Bounds on LiH₅⁶⁺ (regular octahedron, R = 1.5 bohr) carried over from other molecules

Two electrons move in the continuum around fixed nuclei: Li and H(1) are the poles of a regular octahedron with every edge R, and H(2), H(3), H(4) and H(5) go round its equator, where R = 1.5. In atomic units Ĥ = h₁ + h₂ + 1/r₁₂, with h = −∇²/2 − 3/r_Li − 1/r_H(1) − 1/r_H(2) − 1/r_H(3) − 1/r_H(4) − 1/r_H(5). Energies omit the nuclear repulsion, 8·1/1.5 + 4·3/1.5 + 2·1/2.1213 + 3/2.1213 ≈ 15.690. The point group is C4v, with Li at (0, 0, 0.80), H(1) at (0, 0, −1.33) and H(2) at (1.06, 0, −0.27) and the others placed by symmetry. How well do certified results for other charges and sizes bound the energy E of its lowest singlet and triplet, with no new integral?

Bounds are rounded outwards (lower ones down, upper ones up), with L/κ and its weighted sum rounded down and the cost of missing charge up. Percentages come from the printed numbers.

Let another molecule have the certified lower bound L, and fit on some of these centres when enlarged κ times. Scaling gives κT − ΣZ/r + 1/r₁₂ ≥ L/κ with its charges Z, where T is the kinetic energy. Averaging over equivalent placings shares those charges out. From a library of solved molecules of comparable charge and size, a linear program picks some, with weights w that use no more repulsion than Ĥ has (Σw ≤ 1), and leave a share t = 1 − Σwκ ≥ 0 of T. If charges totalling z are missing once w is rounded down, they and tT are bounded like a hydrogenic atom, which costs z²/t for singlets and 5z²/(8t) for triplets. Then E is at least Σ wL/κ less that cost. Each row names a molecule, its charges and the centres that it is put on, and κ is the first two centres' distance here over that in the molecule (rounded up if irrational).

singlets of diatomics | L | κ | Z at Li | Z at H(1) | Z at H(2) | L/κ | w
Li₂⁴⁺ (3, 3) on Li, H(2) | −11.539 | 1.5/2 = 0.75 | 3 | 0 | 0.75 | −15.386 | 0.666
C₂¹⁰⁺ (6, 6) on H(2), H(4) | −44.857 | 2.12132/1.25 ≈ 1.69706 | 0 | 0 | 3 | −26.433 | 0.101
C₂¹⁰⁺ (6, 6) on Li, H(1) | −43.354 | 2.12132/1.5 ≈ 1.41422 | 6 | 6 | 0 | −30.656 | 0.166
C₂¹⁰⁺ (6, 6) on H(2), H(4) | −43.354 | 2.12132/1.5 ≈ 1.41422 | 0 | 0 | 3 | −30.656 | 0.065
weighted sum |  | 0.99758788 | 2.994 | 0.996 | 0.9975 | −19.9984 | 0.998

With z = 0.006 + 0.004 + 4·0.0025 and t = 0.00241212, E ≥ −19.9984 − 0.1659 = −20.1643.

singlets of up to five centres | L | κ | Z at Li | Z at H(1) | Z at H(2) | L/κ | w
LiHe₂⁵⁺ (3, 2, 2) on Li, H(2), H(1) | −10.801 | 1.5/2 = 0.75 | 3 | 2 | 0.5 | −14.402 | 0.012
Be₂Li⁹⁺ (4, 3, 4) on Li, H(2), H(1) | −25.028 | 1.5/1.25 = 1.2 | 4 | 4 | 0.75 | −20.857 | 0.075
Be₃¹⁰⁺ (4, 4, 4) on H(2), Li, H(4) | −27.909 | 1.5/1.25 = 1.2 | 4 | 0 | 2 | −23.258 | 0.137
NC¹¹⁺ (7, 6) on Li, H(1) | −56.939 | 2.12132/1 ≈ 2.12133 | 7 | 6 | 0 | −26.842 | 0.112
HeH₄⁴⁺ (2, 1, 1, 1, 1) on Li, H(2), H(3), H(4), H(5) | −7.160 | 1.5/2 = 0.75 | 2 | 0 | 1 | −9.547 | 0.662
weighted sum |  | 0.99748896 | 2.992 | 0.996 | 0.99825 | −14.2499 | 0.998

With z = 0.008 + 0.004 + 4·0.00175 and t = 0.00251104, E ≥ −14.2499 − 0.1438 = −14.3937.

singlets of up to six centres | L | κ | Z at Li | Z at H(1) | Z at H(2) | L/κ | w
BeLiH⁶⁺ (4, 1, 3) on Li, H(2), H(1) | −20.150 | 1.5/1 = 1.5 | 4 | 3 | 0.25 | −13.434 | 0.21
Be₃¹⁰⁺ (4, 4, 4) on H(2), Li, H(4) | −27.909 | 1.5/1.25 = 1.2 | 4 | 0 | 2 | −23.258 | 0.157
HeH₅⁵⁺ (2, 1, 1, 1, 1, 1) on Li, H(1), H(2), H(3), H(4), H(5) | −8.040 | 2.12132/2.828427 ≈ 0.75 | 2 | 1 | 1 | −10.720 | 0.189
HeH₅⁵⁺ (2, 1, 1, 1, 1, 1) on Li, H(1), H(2), H(3), H(4), H(5) | −6.186 | 2.12132/4.242641 ≈ 0.5 | 2 | 1 | 1 | −12.372 | 0.178
LiH₄⁵⁺ (3, 1, 1, 1, 1) on Li, H(2), H(3), H(4), H(5) | −12.754 | 1.5/1.5 = 1 | 3 | 0 | 1 | −12.754 | 0.263
weighted sum |  | 0.99715 | 2.991 | 0.997 | 0.9965 | −14.0553 | 0.997

With z = 0.009 + 0.003 + 4·0.0035 and t = 0.00285, E ≥ −14.0553 − 0.2372 = −14.2925. From above, the library's best singlet trial function for this shape, that of HeH₅⁵⁺ (2, 1, 1, 1, 1, 1) on Li, H(1), H(2), H(3), H(4), H(5), with κ = 0.75, has T ≤ 2.485, 1/r₁₂ ≤ 0.757 and Σ1/r ≥ 2.776 at Li, 0.952 at H(1) and 1.193 at H(2)/H(3)/H(4)/H(5), so E ≤ 2.485/0.75² + (0.757 − 3·2.776 − 0.952 − 4·1.193)/0.75 ≤ −13.308.

triplets of diatomics | L | κ | Z at Li | Z at H(1) | Z at H(2) | L/κ | w
Li₂⁴⁺ (3, 3) on Li, H(2) | −11.508 | 1.5/2 = 0.75 | 3 | 0 | 0.75 | −15.344 | 0.53
BeLi⁵⁺ (4, 3) on Li, H(1) | −14.909 | 2.12132/2.5 ≈ 0.84853 | 4 | 3 | 0 | −17.571 | 0.155
Be₂⁶⁺ (4, 4) on Li, H(2) | −20.686 | 1.5/1.5 = 1 | 4 | 0 | 1 | −20.686 | 0.009
C₂¹⁰⁺ (6, 6) on H(2), H(4) | −43.352 | 2.12132/1.5 ≈ 1.41422 | 0 | 0 | 3 | −30.655 | 0.197
NB¹⁰⁺ (7, 5) on Li, H(1) | −45.865 | 2.12132/1.25 ≈ 1.69706 | 7 | 5 | 0 | −27.027 | 0.106
weighted sum |  | 0.99651185 | 2.988 | 0.995 | 0.9975 | −19.9459 | 0.997

With z = 0.012 + 0.005 + 4·0.0025 and t = 0.00348815, E ≥ −19.9459 − 0.1307 = −20.0766.

triplets of up to five centres | L | κ | Z at Li | Z at H(1) | Z at H(2) | L/κ | w
LiH₄⁵⁺ (3, 1, 1, 1, 1) on Li, H(2), H(3), H(4), H(5) | −10.914 | 1.5/1.5 = 1 | 3 | 0 | 1 | −10.914 | 0.452
BeH₄⁶⁺ (4, 1, 1, 1, 1) on Li, H(2), H(3), H(4), H(5) | −15.312 | 1.5/1.5 = 1 | 4 | 0 | 1 | −15.312 | 0.047
He₄⁶⁺ (2, 2, 2, 2) on Li, H(2), H(1), H(4) | −9.382 | 1.5/2 = 0.75 | 2 | 2 | 1 | −12.510 | 0.5
weighted sum |  | 0.874 | 2.544 | 1 | 0.999 | −11.9078 | 0.999

With z = 0.456 + 4·0.001 and t = 0.126, E ≥ −11.9078 − 1.0497 = −12.9575.

triplets of up to six centres | L | κ | Z at Li | Z at H(1) | Z at H(2) | L/κ | w
HeH₅⁵⁺ (2, 1, 1, 1, 1, 1) on Li, H(1), H(2), H(3), H(4), H(5) | −7.569 | 2.12132/2.828427 ≈ 0.75 | 2 | 1 | 1 | −10.092 | 0.747
HeH₅⁵⁺ (2, 1, 1, 1, 1, 1) on Li, H(1), H(2), H(3), H(4), H(5) | −5.946 | 2.12132/4.242641 ≈ 0.5 | 2 | 1 | 1 | −11.892 | 0.252
weighted sum |  | 0.68625 | 1.998 | 0.999 | 0.999 | −10.5356 | 0.999

With z = 1.002 + 0.001 + 4·0.001 and t = 0.31375, E ≥ −10.5356 − 2.0201 = −12.5557. From above, the library's best triplet trial function for this shape, that of HeH₅⁵⁺ (2, 1, 1, 1, 1, 1) on Li, H(1), H(2), H(3), H(4), H(5), with κ = 0.75, has T ≤ 3.000, 1/r₁₂ ≤ 0.488 and Σ1/r ≥ 2.559 at Li, 1.221 at H(1) and 1.178 at H(2)/H(3)/H(4)/H(5), so E ≤ 3.000/0.75² + (0.488 − 3·2.559 − 1.221 − 4·1.178)/0.75 ≤ −12.162.

Solving this system directly shows the losses. In brackets is each bound's distance from the direct upper bound, relative to the ionization energy (the ion's ground energy, from a separate trial function, less this level's upper bound: −7.705 + 13.773 = 6.068 for ¹A₁, −7.705 + 12.270 = 4.565 for ³A₁):

spin | direct enclosure | direct, without electron repulsion | carried lower bounds | carried upper bound
singlet | [−13.77412, −13.77362] | −15.420 (27%) | −20.1643 (105%), −14.3937 (10%), −14.2925 (8.6%) | −13.308 (7.7%)
triplet | [−12.27281, −12.27019] | −12.975 (15%) | −20.0766 (171%), −12.9575 (15%), −12.5557 (6.3%) | −12.162 (2.4%)

The carried bounds alone put the triplet at least 0.7523 above the singlet.